The order of the levels of a sum of two powers

In the continuum in three dimensions, H = −∇² + V(r) (ħ = 1, mass ½), with V(r) = r^(3/2) − 0.2/√r. A level's label starts with its number of radial nodes plus one. In what order do the lowest levels come, and how short a proof does each step have?

Bounds are rounded outwards (lower ones down, upper ones up), and each staircase's heights away from the curve that it bounds, sometimes with an extra margin. Gaps between levels come from the printed numbers.

At a fixed energy ε, w = √r times the radial function obeys w″ = Qw in the variable ln r, with Q = (ℓ + ½)² + r²(V − ε). By Sturm's theorem its zeros count the sector's levels below ε, and raising Q can only remove zeros. So a staircase above Q can prove that one level is below ε, and a staircase below Q that the next is above. The table lists consecutive levels from a validated integration, with the running number of states, not counting spin. It then gives the uncertified kinetic energy, the gap to the next level, between the middles of their intervals and relative to the lower one's kinetic energy, a separating ε, and the fewest steps found for the two staircases, with at most 60 each and round radii.

level | E between | states | ⟨T⟩ | gap | ε | steps
1s | 2.514 and 2.515 | 1 | 1.19 | 133% | 3.3 | 7 + 3
1p | 4.092 and 4.093 | 4 | 1.84 | 72% | 4.5 | 11 + 7
2s | 5.423 and 5.424 | 5 | 2.42 | 5.8% | – | none found
1d | 5.564 and 5.565 | 10 | 2.47 | 51% | 6.2 | 8 + 10
2p | 6.823 and 6.824 | 13 | 3.01 | 4.9% | – | none found
1f | 6.970 and 6.971 | 20 | 3.06 | 36% | 7.3 | 12 + 16
3s | 8.0805 and 8.0806 | 21 | 3.55 | 2.8% | – | none found
2d | 8.1801 and 8.1802 | 26 | 3.58 | 4.2% | – | none found
1g | 8.329 and 8.330 | 35 | 3.64 | – | – | –

Two of these pairs of staircases are written out below. On a step of height ±k², let a be k times its length in ln r. Then y = w′/w becomes k(y + k tanh a)/(k + y tanh a) for +k², and k(y − k tan a)/(k + y tan a) for −k². A finite first step starts w at y = k, and the last step adds a zero if it's entered with y < −k. A wall is an infinitely high step, which starts w at zero or ends the count. Each row gives the radius where a step ends, its height (proved in interval arithmetic), a, the new y and the zeros so far. The proof itself uses unrounded a and y.

For 1p < 4.5, Q = 2.25 − 0.2r^(3/2) − 4.5r² + r^(7/2), and a staircase above Q must give at least one zero:
r | height | a | y | zeros
0.61 | 2.26 | – | 1.503 | 0
0.87 | 0.66 | 0.2884 | 1.139 | 0
1.1 | −0.7 | 0.1963 | 0.7658 | 0
1.3 | −2.02 | 0.2374 | 0.3732 | 0
1.55 | −3.14 | 0.3117 | −0.1851 | 0
2.2 | −4.31 | 0.7270 | −2.207 | 0
2.5 | −1.96 | 0.1790 | −3.442 | 0
2.85 | 3.82 | 0.2561 | −5.285 | 0
3.3 | 17.33 | 0.6103 | −9.770 | 0
4.2 | 72.99 | 2.060 | 14.01 | 1
∞ | wall | – | – | 1

For 2s > 4.5, Q = 0.25 − 0.2r^(3/2) − 4.5r² + r^(7/2), and a staircase below Q must give at most one zero:
r | height | a | y | zeros
0.18 | 0.09 | – | 0.3000 | 0
0.36 | −0.35 | 0.4101 | 0.03508 | 0
0.59 | −1.25 | 0.5523 | −0.6416 | 0
0.87 | −2.71 | 0.6393 | −2.627 | 0
2.7 | −7.07 | 3.011 | −2.017 | 1
3.3 | −1.11 | 0.2114 | −3.808 | 1
∞ | 15.32 | – | k ≈ 3.914 | 1

For 1f < 7.3, Q = 12.25 − 0.2r^(3/2) − 7.3r² + r^(7/2), and a staircase above Q must give at least one zero:
r | height | a | y | zeros
1.1 | 12.26 | – | 3.501 | 0
1.4 | 4.59 | 0.5167 | 2.544 | 0
1.65 | 0.86 | 0.1524 | 1.897 | 0
1.85 | −2.27 | 0.1724 | 1.341 | 0
2.05 | −4.62 | 0.2206 | 0.7534 | 0
2.3 | −6.68 | 0.2974 | −0.03558 | 0
2.9 | −8.59 | 0.6794 | −2.426 | 0
3.2 | −5.02 | 0.2206 | −3.868 | 0
3.5 | 1.73 | 0.1179 | −5.670 | 0
3.9 | 16.83 | 0.4439 | −9.343 | 0
4.6 | 64.58 | 1.327 | 245.8 | 1
∞ | wall | – | – | 1

For 3s > 7.3, Q = 0.25 − 0.2r^(3/2) − 7.3r² + r^(7/2), and a staircase below Q must give at most two zeros:
r | height | a | y | zeros
0.135 | 0.1 | – | 0.3162 | 0
0.24 | −0.2 | 0.2573 | 0.1674 | 0
0.31 | −0.5 | 0.1810 | 0.03644 | 0
0.41 | −1 | 0.2796 | −0.2481 | 0
0.52 | −1.7 | 0.3099 | −0.7087 | 0
0.68 | −3 | 0.4646 | −1.984 | 0
0.87 | −4.9 | 0.5454 | −7.294 | 0
1.45 | −11.8 | 1.755 | 0.8998 | 1
1.65 | −14.3 | 0.4886 | −0.9858 | 1
1.9 | −17.2 | 0.5851 | −4.431 | 1
3.3 | −21.6 | 2.566 | −0.8733 | 2
3.6 | −15.2 | 0.3392 | −2.442 | 2
4 | −7.3 | 0.2847 | −4.395 | 2
4.5 | 9.8 | 0.3687 | −6.521 | 2
6.9 | 43.8 | 2.829 | 2.377 | 2
∞ | 511.9 | – | k ≈ 22.63 | 2